The minimal polynomial of the XYZ model on an open chain of three sites

Each site has a spin ½ with Pauli matrices X, Y, Z, and a string is a product of these. Without writing a matrix, find the lowest eigenvalue E₀ of
  (a) H = 2X₁X₂ + 2X₂X₃ + 2Y₁Y₂ + 2Y₂Y₃ + Z₁Z₂ + Z₂Z₃
  (b) H = 4X₁X₂ + 4X₂X₃ + 2Y₁Y₂ + 2Y₂Y₃ + Z₁Z₂ + Z₂Z₃
  (c) H = −X₁X₂ − X₂X₃ − Y₁Y₂ − Y₂Y₃ + 3Z₁Z₂ + 3Z₂Z₃

Bounds are rounded outwards (lower ones down, upper ones up). Percentages come from the rounded numbers as printed, and are rounded up.

(a) In H², only commuting pairs leave cross terms:
  2(2X₁X₂)(2X₂X₃) = 8X₁X₃
  2(2X₁X₂)(2Y₁Y₂) = −8Z₁Z₂
  2(2X₁X₂)(Z₁Z₂) = −4Y₁Y₂
  2(2X₂X₃)(2Y₂Y₃) = −8Z₂Z₃
  2(2X₂X₃)(Z₂Z₃) = −4Y₂Y₃
  2(2Y₁Y₂)(2Y₂Y₃) = 8Y₁Y₃
  2(2Y₁Y₂)(Z₁Z₂) = −4X₁X₂
  2(2Y₂Y₃)(Z₂Z₃) = −4X₂X₃
  2(Z₁Z₂)(Z₂Z₃) = 2Z₁Z₃
Multiplying on,
  H² = 18 + 8X₁X₃ − 8Z₁Z₂ − 4Y₁Y₂ − 8Z₂Z₃ − 4Y₂Y₃ + 8Y₁Y₃ − 4X₁X₂ − 4X₂X₃ + 2Z₁Z₃
  H³ = −48 + 72X₁X₂ + 72X₂X₃ + 72Y₁Y₂ + 72Y₂Y₃ + 36Z₁Z₂ + 36Z₂Z₃ − 16Z₁Z₃ − 16Y₁Y₃ − 16X₁X₃
  H⁴ = 648 + 288X₁X₃ − 352Z₁Z₂ − 272Y₁Y₂ − 352Z₂Z₃ − 272Y₂Y₃ + 288Y₁Y₃ − 272X₁X₂ − 272X₂X₃ + 72Z₁Z₃

Try H⁴ = a + bH + cH² + dH³. Four of the coefficients require
  X₁X₃: 8c − 16d = 288
  Z₁Z₃: 2c − 16d = 72
  constant: a + 18c − 48d = 648
  X₁X₂: 2b − 4c + 72d = −272
The only solution is a = 0, b = −64, c = 36, d = 0, and it fits every string. No lower degree works, so the eigenvalues are exactly the roots of x⁴ − 36x² + 64x = x(x − 2)(x² + 2x − 32). The lowest root is −1 − √33 ≈ −6.7446.

Dividing out that root leaves q(x) = x³ + (−1 − √33)x² + (−2 + 2√33)x, with q(E₀) = −264 − 72√33, and the projector on the lowest level is
  q(H)/q(E₀) = (1/4)[1 − (4√33/33)X₁X₂ − (4√33/33)X₂X₃ − (4√33/33)Y₁Y₂ − (4√33/33)Y₂Y₃ + (−1/2 − √33/66)Z₁Z₂ + (−1/2 − √33/66)Z₂Z₃ + (1/2 − √33/66)X₁X₃ + (1/2 − √33/66)Y₁Y₃ + (√33/33)Z₁Z₃].
Its trace is 8·(1/4) = 2, the number of ground states, and each coefficient in the bracket is that string's mean over them. As a check, ⟨H⟩ = 2·(−4√33/33) + 2·(−4√33/33) + 2·(−4√33/33) + 2·(−4√33/33) − 1/2 − √33/66 − 1/2 − √33/66 = −1 − √33.

(b) The cross terms are
  2(4X₁X₂)(4X₂X₃) = 32X₁X₃
  2(4X₁X₂)(2Y₁Y₂) = −16Z₁Z₂
  2(4X₁X₂)(Z₁Z₂) = −8Y₁Y₂
  2(4X₂X₃)(2Y₂Y₃) = −16Z₂Z₃
  2(4X₂X₃)(Z₂Z₃) = −8Y₂Y₃
  2(2Y₁Y₂)(2Y₂Y₃) = 8Y₁Y₃
  2(2Y₁Y₂)(Z₁Z₂) = −4X₁X₂
  2(2Y₂Y₃)(Z₂Z₃) = −4X₂X₃
  2(Z₁Z₂)(Z₂Z₃) = 2Z₁Z₃
Multiplying on,
  H² = 42 + 32X₁X₃ − 16Z₁Z₂ − 8Y₁Y₂ − 16Z₂Z₃ − 8Y₂Y₃ + 8Y₁Y₃ − 4X₁X₂ − 4X₂X₃ + 2Z₁Z₃
  H³ = −96 + 336X₁X₂ + 336X₂X₃ + 168Y₁Y₂ + 168Y₂Y₃ + 84Z₁Z₂ + 84Z₂Z₃ − 32Z₁Z₃ − 32Y₁Y₃ − 32X₁X₃
  H⁴ = 3528 + 2688X₁X₃ − 1472Z₁Z₂ − 928Y₁Y₂ − 1472Z₂Z₃ − 928Y₂Y₃ + 672Y₁Y₃ − 848X₁X₂ − 848X₂X₃ + 168Z₁Z₃

Try H⁴ = a + bH + cH² + dH³. Four of the coefficients require
  X₁X₃: 32c − 32d = 2688
  Y₁Y₃: 8c − 32d = 672
  constant: a + 42c − 96d = 3528
  X₁X₂: 4b − 4c + 336d = −848
The only solution is a = 0, b = −128, c = 84, d = 0, which fits every string and gives x⁴ − 84x² + 128x = x(x³ − 84x + 128). At x = −9.85 − u, x³ − 84x + 128 is −(u³ + 29.55u² + 207.0675u + 0.271…), which has no zero for u ≥ 0, and at x = −9.84 it has the other sign, about 1.80. The factor x vanishes at 0. So the lowest root lies between −9.85 and −9.84.

For comparison, take the state (unnormalized, with Z = 1 on ↑):
  |↑↑↑⟩ − 4|↑↓↓⟩ + 6|↓↑↓⟩ − 4|↓↓↑⟩ on sites 1, 2 and 3, with ⟨X₁X₂⟩ = ⟨X₂X₃⟩ = −56/69, ⟨Y₁Y₂⟩ = ⟨Y₂Y₃⟩ = −40/69, ⟨Z₁Z₂⟩ = ⟨Z₂Z₃⟩ = −35/69
This gives ⟨H⟩ = 4·(−56/69) + 4·(−56/69) + 2·(−40/69) + 2·(−40/69) − 35/69 − 35/69 = −226/23 ≤ −9.8260. So −9.85 ≤ E₀ ≤ −9.84, and that state misses at most 0.25% of E₀.

(c) The cross terms are
  2(−X₁X₂)(−X₂X₃) = 2X₁X₃
  2(−X₁X₂)(−Y₁Y₂) = −2Z₁Z₂
  2(−X₁X₂)(3Z₁Z₂) = 6Y₁Y₂
  2(−X₂X₃)(−Y₂Y₃) = −2Z₂Z₃
  2(−X₂X₃)(3Z₂Z₃) = 6Y₂Y₃
  2(−Y₁Y₂)(−Y₂Y₃) = 2Y₁Y₃
  2(−Y₁Y₂)(3Z₁Z₂) = 6X₁X₂
  2(−Y₂Y₃)(3Z₂Z₃) = 6X₂X₃
  2(3Z₁Z₂)(3Z₂Z₃) = 18Z₁Z₃
Multiplying on,
  H² = 22 + 2X₁X₃ − 2Z₁Z₂ + 6Y₁Y₂ − 2Z₂Z₃ + 6Y₂Y₃ + 2Y₁Y₃ + 6X₁X₂ + 6X₂X₃ + 18Z₁Z₃
  H³ = −36 − 44X₁X₂ − 44X₂X₃ − 44Y₁Y₂ − 44Y₂Y₃ + 132Z₁Z₂ + 132Z₂Z₃ − 12Z₁Z₃ − 12Y₁Y₃ − 12X₁X₃
  H⁴ = 968 + 88X₁X₃ − 232Z₁Z₂ + 312Y₁Y₂ − 232Z₂Z₃ + 312Y₂Y₃ + 88Y₁Y₃ + 312X₁X₂ + 312X₂X₃ + 792Z₁Z₃

Try H⁴ = a + bH + cH² + dH³. Four of the coefficients require
  X₁X₃: 2c − 12d = 88
  Z₁Z₃: 18c − 12d = 792
  constant: a + 22c − 36d = 968
  X₁X₂: −b + 6c − 44d = 312
The only solution is a = 0, b = −48, c = 44, d = 0, which fits every string and gives x⁴ − 44x² + 48x = x(x − 6)(x² + 6x − 8). The lowest root is −3 − √17 ≈ −7.1231.

Now q(x) = x³ + (−3 − √17)x² + (−18 + 6√17)x, with q(E₀) = −408 − 88√17, and
  q(H)/q(E₀) = (1/4)[1 + (2√17/17)X₁X₂ + (2√17/17)X₂X₃ + (2√17/17)Y₁Y₂ + (2√17/17)Y₂Y₃ + (−1/2 − 3√17/34)Z₁Z₂ + (−1/2 − 3√17/34)Z₂Z₃ + (1/2 − 3√17/34)X₁X₃ + (1/2 − 3√17/34)Y₁Y₃ + (3√17/17)Z₁Z₃].
Its trace is 8·(1/4) = 2. As a check, ⟨H⟩ = −2√17/17 − 2√17/17 − 2√17/17 − 2√17/17 + 3·(−1/2 − 3√17/34) + 3·(−1/2 − 3√17/34) = −3 − √17.